Gap of a frustration-free condensate with 3 modes

N bosons with annihilators a, b, c have the Hamiltonian H/N, where H = 3B₁†B₁ + 2B₂†B₂ and
B₁ = ab − ac
B₂ = b² − bc
Bound the least nonzero level Δ as N → ∞.

All bounds are rounded outwards (lower ones down, upper ones up). The percentage width comes from the printed bounds.

H is a sum of positive terms hᵢⱼ, one for each pair of particles. On monomials in the creation operators it acts by differentiation, and is an integer matrix. It conserves n(b) + n(c). Two particles: H = [[3,−3], [−3,3]] on ab,ac; H = [[4,−2], [−4,2]] on b²,bc; and H = 0 on any other pair. So a pair term has norm 6.

Upper bounds. A condensate φ on which every B vanishes has zero energy. Move one boson to an eigenvector of the weighted sum of ∇B∇Bᵀ/|φ|². That state is an eigenstate of H/N up to an error of order 1/√N, so each nonzero eigenvalue x is at least Δ. A search for condensates with low x gave these examples. By amplitudes a:b:c,
1:0:0 has [[0,0,0], [0,3,−3], [0,−3,3]], x²(x − 6) = 0, so Δ ≤ 6.
0:0:1 has [[3,0,0], [0,2,0], [0,0,0]], x(x − 2)(x − 3) = 0, so Δ ≤ 2.
0:1:1 has [[0,0,0], [0,1,−1], [0,−1,1]], x²(x − 2) = 0, so Δ ≤ 2.
1:3:3 has [[0,0,0], [0,21,−21], [0,−21,21]]/19, x²(19x − 42) = 0, so Δ ≤ 42/19.
2:1:1 has [[0,0,0], [0,7,−7], [0,−7,7]]/3, x²(3x − 14) = 0, so Δ ≤ 14/3.
1:1:1 has [[0,0,0], [0,5,−5], [0,−5,5]]/3, x²(3x − 10) = 0, so Δ ≤ 10/3.

Lower bounds. H² sums products of pair terms that coincide (≥ 0), share one particle (T) or are disjoint (R ≥ 0). If T + tR ≥ κH for n particles and some fixed t, averaging over the n-subsets of N particles gives T + tR(n − 3)/(N − 3) ≥ κH(N − 2)/(n − 2). For large N the left side is at most H², so Δ ≥ κ/(n − 2). For n = 3, κ is the least generalized eigenvalue away from the zero mode. On the classes of connected states on which H acts:
a²b,a²c: H = [[6,−6], [−6,6]], T = [[36,−36], [−36,36]], κ = 6
ab²,abc,ac²: H = [[10,−5,0], [−10,8,−6], [0,−3,6]], T = [[90,−60,30], [−120,84,−48], [30,−24,18]], κ² − 12κ + 12 = 0, κ = 6 − 2√6
b³,b²c,bc²: H = [[12,−4,0], [−12,8,−4], [0,−4,4]], T = [[120,−56,16], [−168,80,−24], [48,−24,8]], κ² − 12κ + 4 = 0, κ = 6 − 4√2
So Δ ≥ 0.343.
For n = 4, t = 1, κ is the least generalized eigenvalue away from the zero mode. On the classes of connected states on which H acts:
a³b,a³c: H = [[9,−9], [−9,9]], T + R = [[108,−108], [−108,108]], κ = 12
a²b²,a²bc,a²c²: H = [[16,−8,0], [−16,14,−12], [0,−6,12]], T + R = [[288,−192,96], [−384,312,−240], [96,−120,144]], κ² − 30κ + 168 = 0, κ = 15 − √57
ab³,ab²c,abc²,ac³: H = [[21,−7,0,0], [−21,17,−10,0], [0,−10,13,−9], [0,0,−3,9]], T + R = [[462,−224,70,0], [−672,434,−240,90], [210,−240,218,−144], [0,30,−48,54]], (κ − 12)(κ² − 30κ + 64) = 0, κ = 15 − √161
b⁴,b³c,b²c²,bc³: H = [[24,−6,0,0], [−24,18,−8,0], [0,−12,12,−6], [0,0,−4,6]], T + R = [[576,−216,48,0], [−864,456,−192,48], [288,−288,192,−72], [0,48,−48,24]], (κ − 12)(κ² − 30κ + 24) = 0, κ = 15 − √201
So Δ ≥ 0.411.

Lower bounds on Δ as n grows. Knabe's version uses only the n-particle gap ε and the pair term's norm, and the other columns are κ/(n − 2):
n | largest matrix | gap ε of H ≥ | Knabe (ε − 6)/(n − 2) | t = 0 | t = 1 | t = 100 | seconds
3 | 3 | 6.343 | 0.343 | 0.343 | 0.343 | 0.343 | 0.02
4 | 4 | 6.822 | 0.411 | 0.343 | 0.411 | 0.655 | 0.03
5 | 5 | 7.437 | 0.479 | 0.343 | 0.479 | 0.935 | 0.04
7 | 7 | 9.066 | 0.6132 | 0.343 | 0.6132 | 1.37 | 0.04
10 | 10 | 12.47 | 0.808 | 0.343 | 0.809 | 1.74 | 0.07
15 | 15 | 20.49 | 1.11 | 0.343 | 1.11 | 1.947 | 0.1
25 | 25 | 41.84 | 1.55 | 0.343 | 1.55 | 1.9947 | 0.3

So 1.9947 ≤ Δ ≤ 2, a width of 0.27% of the upper bound. A worst state (uncertified) at n = 25, t = 100 has mean composition ≈0:27:73%, against 0:50:50% for the nearest tied best condensate above.